The bottom of a frustrated band on an infinite decorated chain of four sites per cell

The operator cᵢ† puts a particle on site i. H is the sum of h over all shifts of the site numbers by multiples of 4. Enclose the lowest one-particle energy E₀ for
  (a) h = (c₁†c₃ + c₂†c₃ + 2c₂†c₄ + c₃†c₅ + c₃†c₈ + h.c.) + c₁†c₁ − c₂†c₂ + c₃†c₃ − c₄†c₄
  (b) h = (c₁†c₃ + 2c₂†c₃ + 2c₂†c₄ + 2c₃†c₅ + c₃†c₈ + h.c.) + 2c₁†c₁ − c₂†c₂
  (c) h = (c₁†c₃ + c₂†c₃ − c₂†c₄ − c₃†c₅ + c₃†c₈ + h.c.) − c₁†c₁ − c₂†c₂
  (d) h = (2c₁†c₃ + 2c₂†c₃ + c₂†c₄ + c₃†c₅ + c₃†c₈ + h.c.) + c₁†c₁ − c₃†c₃

Bounds are rounded outwards (lower ones down, upper ones up). Percentages come from the rounded numbers as printed.

(a) For amplitudes that gain a phase z = exp(ik) per cell, H becomes
  [1, 0, 1 + z⁻¹, 0]
  [0, −1, 1, 2]
  [1 + z, 1, 1, z]
  [0, 2, z⁻¹, −1]
Making every hopping negative can only lower E₀, as replacing ψ by |ψ| shows. The least ratio Hψ/ψ of any positive ψ is then a lower bound (Barta). With all hoppings negative and z = 1, (2, 7, 4, 7) goes to (−6, −25, −14, −25), so E₀ ≥ −25/7 ≥ −3.58.

With the true signs, and x = cos k in [−1, 1], the leading minors of H + 3.5 are
  4.5
  11.25
  −5x + 41.125 ≥ 36.125, least at x = 1
  13.5x + 18.5625 ≥ 5.0625, least at x = −1
The last is never negative and the others are positive, so by Sylvester's criterion E₀ ≥ −3.5. But det(H + 3.4) = 14.08x + 9.4336 is −4.6464 at x = −1, so a level lies below −3.4.

Hence −3.5 ≤ E₀ ≤ −3.4, a gap of 2.9% of the upper bound's depth below the spectrum's mean (at 0). Numerically (uncertified) E₀ ≈ −3.4495, so the lower bound has 51% of the slack.

(b) Now H(z) is
  [2, 0, 1 + 2z⁻¹, 0]
  [0, −1, 2, 2]
  [1 + 2z, 2, 0, z]
  [0, 2, z⁻¹, 0]
With all hoppings negative and z = 1, (4, 7, 7, 5) goes to (−13, −31, −31, −21), so E₀ ≥ −31/7 ≥ −4.43.

With the true signs, the leading minors of H + 3.9 are
  5.9
  17.11
  −11.6x + 28.629 ≥ 17.029, least at x = 1
  17.96x + 22.5031 ≥ 4.5431, least at x = −1
So E₀ ≥ −3.9. But det(H + 3.8) = 19.84x + 8.7456 is −11.0944 at x = −1, so a level lies below −3.8.

Hence −3.9 ≤ E₀ ≤ −3.8, a gap of 2.5% of the upper bound's depth below the spectrum's mean (at 1/4). Numerically E₀ ≈ −3.8721, so the upper bound has 72% of the slack.

(c) Now H(z) is
  [−1, 0, 1 − z⁻¹, 0]
  [0, −1, 1, −1]
  [1 − z, 1, 0, z]
  [0, −1, z⁻¹, 0]
With all hoppings negative and z = 1, (8, 7, 9, 5) goes to (−26, −21, −28, −16), so E₀ ≥ −13/4 = −3.25.

With the true signs, the leading minors of H + 2.9 are
  1.9
  3.61
  3.8x + 4.769 ≥ 0.969, least at x = −1
  5.22x + 6.7101 ≥ 1.4901, least at x = −1
So E₀ ≥ −2.9. But det(H + 2.8) = 4.48x + 4.0016 is −0.4784 at x = −1, so a level lies below −2.8.

Hence −2.9 ≤ E₀ ≤ −2.8, a gap of 4.3% of the upper bound's depth below the spectrum's mean (at −1/2). Numerically E₀ ≈ −2.8268, so the lower bound has 73% of the slack.

(d) Now H(z) is
  [1, 0, 2 + z⁻¹, 0]
  [0, 0, 2, 1]
  [2 + z, 2, −1, z]
  [0, 1, z⁻¹, 0]
With all hoppings negative and z = 1, (4, 4, 7, 3) goes to (−17, −17, −30, −11), so E₀ ≥ −30/7 ≥ −4.29.

With the true signs, the leading minors of H + 4 are
  5
  20
  −16x + 20 ≥ 4, least at x = 1
  −40x + 50 ≥ 10, least at x = 1
So E₀ ≥ −4. But det(H + 3.9) = −37.24x + 35.3241 is −1.9159 at x = 1, so a level lies below −3.9.

Hence −4 ≤ E₀ ≤ −3.9, a gap of 2.6% of the upper bound's depth below the spectrum's mean (at 0). Numerically E₀ ≈ −3.9170, so the lower bound has 83% of the slack.